Anticommuting sets for the Majorana–Hubbard model on a graph of eight sites and twelve bonds

The γᵢ are Hermitian, with γᵢγⱼ + γⱼγᵢ = 2δᵢⱼ, and act on 16 states, of both fermion parities. A string is a Hermitian product such as iγ₁γ₂, and squares to 1. Enclose the lowest eigenvalue E₀ of
  H = iγ₁γ₂ − iγ₁γ₃ − iγ₂γ₃ + iγ₃γ₄ + iγ₃γ₅ + iγ₄γ₅ + iγ₄γ₆ − iγ₄γ₇ − iγ₅γ₇ + iγ₅γ₈ + iγ₆γ₇ + iγ₇γ₈ + 3γ₁γ₃γ₅γ₇ + γ₁γ₃γ₅γ₈ + γ₂γ₃γ₄γ₆ + 2γ₄γ₅γ₇γ₈

Bounds are rounded outwards (lower ones down, upper ones up). Percentages come from the rounded numbers as printed.

Giving each term its own lowest eigenvalue, E₀ ≥ −19. These terms anticommute:
  iγ₁γ₂ with iγ₁γ₃, iγ₂γ₃, γ₁γ₃γ₅γ₇, γ₁γ₃γ₅γ₈, γ₂γ₃γ₄γ₆
  iγ₁γ₃ with iγ₂γ₃, iγ₃γ₄, iγ₃γ₅, γ₂γ₃γ₄γ₆
  iγ₂γ₃ with iγ₃γ₄, iγ₃γ₅, γ₁γ₃γ₅γ₇, γ₁γ₃γ₅γ₈
  iγ₃γ₄ with iγ₃γ₅, iγ₄γ₅, iγ₄γ₆, iγ₄γ₇, γ₁γ₃γ₅γ₇, γ₁γ₃γ₅γ₈, γ₄γ₅γ₇γ₈
  iγ₃γ₅ with iγ₄γ₅, iγ₅γ₇, iγ₅γ₈, γ₂γ₃γ₄γ₆, γ₄γ₅γ₇γ₈
  iγ₄γ₅ with iγ₄γ₆, iγ₄γ₇, iγ₅γ₇, iγ₅γ₈, γ₁γ₃γ₅γ₇, γ₁γ₃γ₅γ₈, γ₂γ₃γ₄γ₆
  iγ₄γ₆ with iγ₄γ₇, iγ₆γ₇, γ₄γ₅γ₇γ₈
  iγ₄γ₇ with iγ₅γ₇, iγ₆γ₇, iγ₇γ₈, γ₁γ₃γ₅γ₇, γ₂γ₃γ₄γ₆
  iγ₅γ₇ with iγ₅γ₈, iγ₆γ₇, iγ₇γ₈, γ₁γ₃γ₅γ₈
  iγ₅γ₈ with iγ₇γ₈, γ₁γ₃γ₅γ₇
  iγ₆γ₇ with iγ₇γ₈, γ₁γ₃γ₅γ₇, γ₂γ₃γ₄γ₆, γ₄γ₅γ₇γ₈
  iγ₇γ₈ with γ₁γ₃γ₅γ₇, γ₁γ₃γ₅γ₈
  γ₁γ₃γ₅γ₇ with γ₁γ₃γ₅γ₈, γ₂γ₃γ₄γ₆
  γ₁γ₃γ₅γ₈ with γ₂γ₃γ₄γ₆
  γ₂γ₃γ₄γ₆ with γ₄γ₅γ₇γ₈
A sum Σ aP of mutually anticommuting strings squares to Σ a², so it is at least −√(Σ a²). Splitting the terms into such groups,
  iγ₁γ₂ − iγ₁γ₃ − iγ₂γ₃ ≥ −√(1 + 1 + 1) = −√3
  iγ₃γ₄ + iγ₄γ₆ + 2γ₄γ₅γ₇γ₈ ≥ −√(1 + 1 + 4) = −√6
  iγ₃γ₅ + iγ₄γ₅ − iγ₅γ₇ + iγ₅γ₈ ≥ −√(1 + 1 + 1 + 1) = −2
  γ₂γ₃γ₄γ₆ − iγ₄γ₇ + 3γ₁γ₃γ₅γ₇ + iγ₆γ₇ ≥ −√(1 + 1 + 9 + 1) = −2√3
  γ₁γ₃γ₅γ₈ + iγ₇γ₈ ≥ −√(1 + 1) = −√2
and E₀ ≥ −2 − √2 − 3√3 − √6 ≥ −11.0599.

Putting a = ⟨P⟩ gives Σ⟨P⟩² ≤ 1 on any such set. These inequalities can be added with weights, even where the sets overlap. The weighted sets
  3 × {iγ₁γ₃, iγ₂γ₃, iγ₃γ₄, iγ₃γ₅}
  1 × {iγ₄γ₅, iγ₄γ₇, γ₁γ₃γ₅γ₇, γ₂γ₃γ₄γ₆}
  4 × {iγ₃γ₅, iγ₄γ₅, iγ₅γ₇, iγ₅γ₈}
  2 × {iγ₁γ₂, iγ₂γ₃, γ₁γ₃γ₅γ₇, γ₁γ₃γ₅γ₈}
  3 × {iγ₁γ₂, γ₁γ₃γ₅γ₇, γ₁γ₃γ₅γ₈, γ₂γ₃γ₄γ₆}
  4 × {iγ₄γ₇, iγ₆γ₇, iγ₇γ₈, γ₁γ₃γ₅γ₇}
  3 × {iγ₃γ₄, iγ₄γ₆, γ₄γ₅γ₇γ₈}
  2 × {iγ₄γ₆, iγ₆γ₇, γ₄γ₅γ₇γ₈}
  1 × {iγ₆γ₇, γ₂γ₃γ₄γ₆, γ₄γ₅γ₇γ₈}
add up to 5⟨iγ₁γ₂⟩² + 3⟨iγ₁γ₃⟩² + 5⟨iγ₂γ₃⟩² + 6⟨iγ₃γ₄⟩² + 7⟨iγ₃γ₅⟩² + 5⟨iγ₄γ₅⟩² + 5⟨iγ₄γ₆⟩² + 5⟨iγ₄γ₇⟩² + 4⟨iγ₅γ₇⟩² + 4⟨iγ₅γ₈⟩² + 7⟨iγ₆γ₇⟩² + 4⟨iγ₇γ₈⟩² + 10⟨γ₁γ₃γ₅γ₇⟩² + 5⟨γ₁γ₃γ₅γ₈⟩² + 5⟨γ₂γ₃γ₄γ₆⟩² + 6⟨γ₄γ₅γ₇γ₈⟩² ≤ 23. By Cauchy–Schwarz, with each squared coupling divided by its coefficient in that sum,
  ⟨H⟩² ≤ 23·(1/5 + 1/3 + 1/5 + 1/6 + 1/7 + 1/5 + 1/5 + 1/5 + 1/4 + 1/4 + 1/7 + 1/4 + 9/10 + 1/5 + 1/5 + 4/6) = 43493/420,
so E₀ ≥ −10.1762.

For an upper bound, start from the uniform mixture with iγ₁γ₃ = iγ₅γ₇ = iγ₄γ₈ = 1. With c = cos θ and s = sin θ, U = exp(iθG/2) has U†PU = cP + i·sPG if P anticommutes with G. Apply U in turn for
  G = γ₁γ₃γ₄γ₇, c₁ = 15/17, s₁ = 8/17
  G = γ₅γ₆γ₇γ₈, c₂ = 12/13, s₂ = 5/13
  G = iγ₁γ₅, c₃ = 24/25, s₃ = 7/25
  G = γ₁γ₃γ₇γ₈, c₄ = 24/25, s₄ = 7/25
Only products of the fixed strings have nonzero means in the starting state, so ⟨iγ₁γ₂⟩ = ⟨iγ₂γ₃⟩ = ⟨iγ₆γ₇⟩ = ⟨γ₂γ₃γ₄γ₆⟩ = 0, ⟨iγ₁γ₃⟩ = c₃ = 24/25, ⟨iγ₃γ₄⟩ = −c₂s₃s₄ = −588/8125, ⟨iγ₃γ₅⟩ = −s₃c₄ = −168/625, ⟨iγ₄γ₅⟩ = −s₁c₂c₃ = −2304/5525, ⟨iγ₄γ₆⟩ = −s₂ = −5/13, ⟨iγ₄γ₇⟩ = c₁c₂c₃s₄ = 6048/27625, ⟨iγ₅γ₇⟩ = c₁c₃c₄ = 1728/2125, ⟨iγ₅γ₈⟩ = −c₁s₄ = −21/85, ⟨iγ₇γ₈⟩ = −s₁ = −8/17, ⟨γ₁γ₃γ₅γ₇⟩ = −c₁c₄ = −72/85, ⟨γ₁γ₃γ₅γ₈⟩ = c₁c₃s₄ = 504/2125, ⟨γ₄γ₅γ₇γ₈⟩ = −c₂c₃ = −288/325. This gives ⟨H⟩ = −24/25 − 588/8125 − 168/625 − 2304/5525 − 5/13 − 6048/27625 − 1728/2125 − 21/85 − 8/17 + 3·(−72/85) + 504/2125 + 2·(−288/325) ≤ −7.9288.

Hence −10.1762 ≤ E₀ ≤ −7.9288, a gap of 28% of the trial energy's depth below the spectrum's mean (at 0). Numerically (uncertified) E₀ ≈ −8.6301, so the lower bound has 69% of the slack. In the numerical ground state the sets have Σ⟨P⟩² ≈ 0.82, 0.86, 0.92, 0.79, 0.80, 0.87, 0.89, 0.86, 0.87. Equality in the bound would need, among other things, ⟨γ₁γ₃γ₅γ₈⟩ ≈ −0.45, ⟨iγ₂γ₃⟩ ≈ 0.45 and ⟨iγ₄γ₆⟩ ≈ −0.45, where that state has 0.15, 0.19 and −0.20.